The order of the low levels of BLiH⁷⁺ (equilateral triangle, R = 0.8 bohr)

Two electrons move in the continuum around fixed nuclei: B, Li and H form an equilateral triangle of side R, where R = 0.8. In atomic units Ĥ = h₁ + h₂ + 1/r₁₂, with h = −∇²/2 − 5/r_B − 3/r_Li − 1/r_H. Energies omit the nuclear repulsion, 3/0.8 + 5/0.8 + 15/0.8 = 28.75. The point group is Cs, with B at (0.32, 0, 0), Li at (−0.46, 0.19, 0) and H at (−0.23, −0.58, 0). Levels are numbered 1¹A′, 2¹A′, … in each sector. How much of their order can be proved?

Bounds are rounded outwards (lower ones down, upper ones up). Gaps come from the printed numbers.

The states of h below −1.87 are counted by the eigenvalues above 1 of its Birman–Schwinger kernel. Expanding that in 1950 Sturmians, with a bound on the rest, shows that eigenvalue number 31 is at most 0.975, so there are only 30: 20×a′ + 10×a″. Gaussian orbitals |i⟩ approximate those, and 6×a′ + 3×a″ more allow for correlation. Bounds on their residuals prove h ≥ Σ eᵢ|i⟩⟨i| − 1.87(1 − P), where P projects on all 39. These are the main ones used below, with their radius about the centre of charge, their mean inverse distance from each kind of centre (which shows where they sit) and their e:

orbital | √⟨r²⟩ | ⟨1/r_B⟩ | ⟨1/r_Li⟩ | ⟨1/r_H⟩ | e
1a′ | 0.447 | 4.87 | 1.38 | 1.30 | −17.687
2a′ | 0.644 | 1.68 | 3.21 | 1.33 | −11.242
3a′ | 0.822 | 1.45 | 1.27 | 1.87 | −7.823
1a″ | 0.856 | 1.47 | 1.20 | 1.10 | −7.260
4a′ | 1.2 | 1.41 | 0.86 | 0.85 | −6.173
5a′ | 1.1 | 1.28 | 1.38 | 1.06 | −5.205

Without repulsion a configuration has its bare energy, the sum of its e. A state with an electron outside P is only known to lie above −17.687 − 1.87 = −19.557, a ceiling on every bound from these orbitals. Bazley's projection restores part of the repulsion: by Cauchy–Schwarz, 1/r₁₂ is at least the operator that is (Q r₁₂ Q)⁻¹ on a set Q of configurations and 0 elsewhere, so that replacement lowers every level. Here Q holds all 1521 products, and the true Ĥ in the same space gives upper bounds (29 s). Each gap is relative to the level's distance below the one-electron ion at −17.660.

level | leading configuration (uncertified) | its bare energy | lower | upper | gap
1¹A′ | (1a′)² 98% | −17.687 − 17.687 = −35.374 | −32.762 | −32.458 | 2.1%
1³A′ | 1a′ 2a′ over 99% | −17.687 − 11.242 = −28.929 | −27.681 | −27.619 | 0.62%
2¹A′ | 1a′ 2a′ 97% | −17.687 − 11.242 = −28.929 | −27.335 | −27.175 | 1.7%
2³A′ | 1a′ 3a′ 99% | −17.687 − 7.823 = −25.510 | −24.281 | −24.229 | 0.79%
3¹A′ | 1a′ 3a′ 98% | −17.687 − 7.823 = −25.510 | −24.129 | −24.036 | 1.5%
1³A″ | 1a′ 1a″ 99% | −17.687 − 7.260 = −24.947 | −23.716 | −23.662 | 0.90%
1¹A″ | 1a′ 1a″ 97% | −17.687 − 7.260 = −24.947 | −23.570 | −23.477 | 1.6%
3³A′ | 1a′ 4a′ 98% | −17.687 − 6.173 = −23.860 | −22.807 | −22.758 | 0.96%
4¹A′ | 1a′ 4a′ 95% | −17.687 − 6.173 = −23.860 | −22.675 | −22.579 | 2.0%
4³A′ | 1a′ 5a′ 93% | −17.687 − 5.205 = −22.892 | −21.862 | −21.779 | 2.0%
5¹A′ | 1a′ 5a′ 94% | −17.687 − 5.205 = −22.892 | −21.792 | −21.657 | 3.4%

The same calculation puts every other level at −21.625 or above, so exactly 6·1 + 5·3 = 21 states lie lower, counting each level's spin and spatial degeneracy. The proved order is 1¹A′ < 1³A′ < 2¹A′ < 2³A′ < 3¹A′ < 1³A″ < 1¹A″ < 3³A′ < 4¹A′ < {4³A′, 5¹A′}, with overlapping enclosures in braces.

Separate Temple–Lehmann bounds with correlated Gaussians narrow 1¹A′ to [−32.4725510, −32.4724832], 1³A′ to [−27.622643, −27.622360] and 1³A″ to [−23.66753, −23.66634].

Where one configuration makes up at least half of both a triplet and a singlet of the same symmetry, the best of these enclosures test Hund's rule. The means are those of the pure configuration in each spin:

configuration | levels | ⟨r₁₂⟩ | ⟨1/r₁₂⟩ | singlet − triplet | lower level
1a′ 2a′ | 1³A′, 2¹A′ | 0.881, 0.779 | 1.28, 1.74 | [0.287360, 0.447643] | triplet
1a′ 3a′ | 2³A′, 3¹A′ | 0.908, 0.837 | 1.29, 1.53 | [0.100, 0.245] | triplet
1a′ 1a″ | 1³A″, 1¹A″ | 0.910, 0.839 | 1.30, 1.54 | [0.09634, 0.19053] | triplet
1a′ 4a′ | 3³A′, 4¹A′ | 1.06, 1.03 | 1.11, 1.35 | [0.083, 0.228] | triplet
1a′ 5a′ | 4³A′, 5¹A′ | 1.08, 1.05 | 1.13, 1.29 | [−0.013, 0.205] | undecided